The total spin of the ground state of a Heisenberg magnet on a graph of seven sites and ten bonds

Site i has spin sᵢ and spin vector Sᵢ (ħ = 1). How large can the total spin of a ground state be, and how much does a larger spin cost?
  (a) H = S₁·S₂ + 2S₂·S₃ + 2S₂·S₄ + 2S₂·S₅ + 2S₃·S₆ + 2S₃·S₇ + 2S₄·S₆ + 2S₄·S₇ + 2S₅·S₆ + 2S₅·S₇, with all spins 3/2
  (b) H = S₁·S₂ + 2S₂·S₃ + 2S₂·S₄ + 2S₂·S₅ + 2S₃·S₆ + 2S₃·S₇ + 2S₄·S₆ + 2S₄·S₇ + 2S₅·S₆ + 2S₅·S₇, with all spins 1
  (c) H = S₁·S₂ + S₂·S₃ + S₂·S₄ + S₂·S₅ + S₃·S₆ + S₃·S₇ + S₄·S₆ + S₄·S₇ + S₅·S₆ + S₅·S₇, with all spins 1/2

Bounds are rounded outwards (lower ones down, upper ones up). Percentages come from the rounded numbers as printed.

(a) First take the state with
  S₂ + S₆ + S₇ (spin 9/2) and S₁ + S₃ + S₄ + S₅ (spin 6) coupled to spin 3/2 up, with scalar product −63/2 and ⟨S₁ᶻ⟩ = ⟨S₃ᶻ⟩ = ⟨S₄ᶻ⟩ = ⟨S₅ᶻ⟩ = 21/20, ⟨S₂ᶻ⟩ = ⟨S₆ᶻ⟩ = ⟨S₇ᶻ⟩ = −9/10
In a group of sites at its largest spin p, Sᵢ acts as sᵢ/p times the group's spin, and an inner bond gives sᵢsⱼ. The moments follow from a rule: if spins p and q are coupled to total spin S with Sᶻ = S, the first has the mean z component [S(S+1) + p(p+1) − q(q+1)]/(2S + 2). This gives ⟨H⟩ = −21/8 + 2·(−21/8) + 2·(−21/8) + 2·(−21/8) + 2·(−21/8) + 2·(−21/8) + 2·(−21/8) + 2·(−21/8) + 2·(−21/8) + 2·(−21/8) = −399/8 = −49.875.

If the spins of two groups of sites add up to p ≥ q, the scalar product of their spin vectors is at least −q(p + 1). Two groups of sites whose spins add up to p and q have, at total spin S, a scalar product of at least [S(S+1) − p(p+1) − q(q+1)]/2. When a block's field μ equals one of its allowed values of S, S(S+1)/2 − μS is least there. A multiplet of spin 7/2 or more has a member with Σᵢ Sᵢᶻ ≥ 7/2. On it, write H as the sum of the left sides in
  (24/7)(−S₁ᶻ) ≥ −36/7
  (5/7)[S₁·S₂ − (S₁ + S₂)ᶻ] ≥ (5/7)[(2 − 2·(15/4))/2 − 1] = −75/28
  (2/7)S₂·(S₁ + S₃ + S₄ + S₅) ≥ −(2/7)·(3/2)·7 = −3
  (12/7)[(S₂ + S₆ + S₇)·(S₃ + S₄ + S₅) − 2(S₂ + S₃ + S₄ + S₅ + S₆ + S₇)ᶻ] ≥ (12/7)[(6 − 2·(99/4))/2 − 4] = −309/7
  (2/7)[(S₆ + S₇)·(S₃ + S₄ + S₅) − (5/2)(S₃ + S₄ + S₅ + S₆ + S₇)ᶻ] ≥ (2/7)[(35/4 − 12 − 99/4)/2 − 25/4] = −81/14
  (29/7)Σᵢ Sᵢᶻ ≥ 29/2
The shared terms add up: −24/7 − 5/7 + 29/7 = 0 for S₁ᶻ; 5/7 + 2/7 = 1 for S₁·S₂; −5/7 − (12/7)·2 + 29/7 = 0 for S₂ᶻ; 2/7 + 12/7 = 2 for S₂·S₃, S₂·S₄, S₂·S₅; 12/7 + 2/7 = 2 for S₃·S₆, S₄·S₆, S₅·S₆, S₃·S₇, S₄·S₇, S₅·S₇; −(12/7)·2 − (2/7)·(5/2) + 29/7 = 0 for S₆ᶻ, S₇ᶻ, S₃ᶻ, S₄ᶻ, S₅ᶻ. So its energy is at least −185/4 = −46.25.

Every ground state therefore has spin at most 5/2, and reaching spin 7/2 costs at least −185/4 + 399/8 = 29/8 = 3.625. Numerically (uncertified) the two energies are −50.871 and −43.582, so that is 50% of the true cost.

(b) First take the state with
  S₃ + S₄ + S₅ (spin 3) and S₂ + S₆ + S₇ (spin 3) coupled to spin 0, with scalar product −12
  S₁ᶻ = 1
A bond between separate factors of the state gives ⟨Sᵢᶻ⟩⟨Sⱼᶻ⟩. This gives ⟨H⟩ = 2·(−4/3) + 2·(−4/3) + 2·(−4/3) + 2·(−4/3) + 2·(−4/3) + 2·(−4/3) + 2·(−4/3) + 2·(−4/3) + 2·(−4/3) = −24.

A multiplet of spin 2 or more has a member with Σᵢ Sᵢᶻ ≥ 2. On it, write H as the sum of the left sides in
  (5/3)(−S₁ᶻ) ≥ −5/3
  (2/3)[S₁·S₂ − (S₁ + S₂)ᶻ] ≥ (2/3)[(2 − 2·2)/2 − 1] = −4/3
  (1/3)S₂·(S₁ + S₃ + S₄ + S₅) ≥ −(1/3)·1·5 = −5/3
  (5/3)[(S₂ + S₆ + S₇)·(S₃ + S₄ + S₅) − (S₂ + S₃ + S₄ + S₅ + S₆ + S₇)ᶻ] ≥ (5/3)[(2 − 2·12)/2 − 1] = −20
  (1/3)[(S₆ + S₇)·(S₃ + S₄ + S₅) − 2(S₃ + S₄ + S₅ + S₆ + S₇)ᶻ] ≥ (1/3)[(6 − 6 − 12)/2 − 4] = −10/3
  (7/3)Σᵢ Sᵢᶻ ≥ 14/3
Here −5/3 − 2/3 + 7/3 = 0 for S₁ᶻ; 2/3 + 1/3 = 1 for S₁·S₂; −2/3 − 5/3 + 7/3 = 0 for S₂ᶻ; 1/3 + 5/3 = 2 for S₂·S₃, S₂·S₄, S₂·S₅; 5/3 + 1/3 = 2 for S₃·S₆, S₄·S₆, S₅·S₆, S₃·S₇, S₄·S₇, S₅·S₇; −5/3 − (1/3)·2 + 7/3 = 0 for S₆ᶻ, S₇ᶻ, S₃ᶻ, S₄ᶻ, S₅ᶻ. So its energy is at least −70/3 ≥ −23.3334.

Every ground state therefore has spin at most 1, and reaching spin 2 costs at least −70/3 + 24 = 2/3 ≥ 0.6666. Numerically the two energies are −24.483 and −22.106, so that is 28% of the true cost.

(c) First take the state with
  S₃ + S₄ + S₅ (spin 3/2) and S₂ + S₆ + S₇ (spin 3/2) coupled to spin 0, with scalar product −15/4
  S₁ᶻ = 1/2
This gives ⟨H⟩ = −5/12 − 5/12 − 5/12 − 5/12 − 5/12 − 5/12 − 5/12 − 5/12 − 5/12 = −15/4 = −3.75.

A multiplet of spin 3/2 or more has a member with Σᵢ Sᵢᶻ ≥ 3/2. On it, write H as the sum of the left sides in
  (3/5)(−S₁ᶻ) ≥ −3/10
  (3/5)[S₁·S₂ − (S₁ + S₂)ᶻ] ≥ (3/5)[(2 − 2·(3/4))/2 − 1] = −9/20
  (2/5)S₂·(S₁ + S₃ + S₄ + S₅) ≥ −(2/5)·(1/2)·3 = −3/5
  (3/5)[(S₂ + S₆ + S₇)·(S₃ + S₄ + S₅) − (S₂ + S₃ + S₄ + S₅ + S₆ + S₇)ᶻ] ≥ (3/5)[(2 − 2·(15/4))/2 − 1] = −9/4
  (2/5)[(S₆ + S₇)·(S₃ + S₄ + S₅) − (3/2)(S₃ + S₄ + S₅ + S₆ + S₇)ᶻ] ≥ (2/5)[(15/4 − 2 − 15/4)/2 − 9/4] = −13/10
  (6/5)Σᵢ Sᵢᶻ ≥ 9/5
Here −3/5 − 3/5 + 6/5 = 0 for S₁ᶻ, S₂ᶻ; 3/5 + 2/5 = 1 for S₁·S₂, S₃·S₆, S₄·S₆, S₅·S₆, S₃·S₇, S₄·S₇, S₅·S₇; 2/5 + 3/5 = 1 for S₂·S₃, S₂·S₄, S₂·S₅; −3/5 − (2/5)·(3/2) + 6/5 = 0 for S₆ᶻ, S₇ᶻ, S₃ᶻ, S₄ᶻ, S₅ᶻ. So its energy is at least −31/10 = −3.1.

Every ground state therefore has spin 1/2, and reaching spin 3/2 costs at least −31/10 + 15/4 = 0.65. Numerically the two energies are −3.922 and −2.765, so that is 56% of the true cost.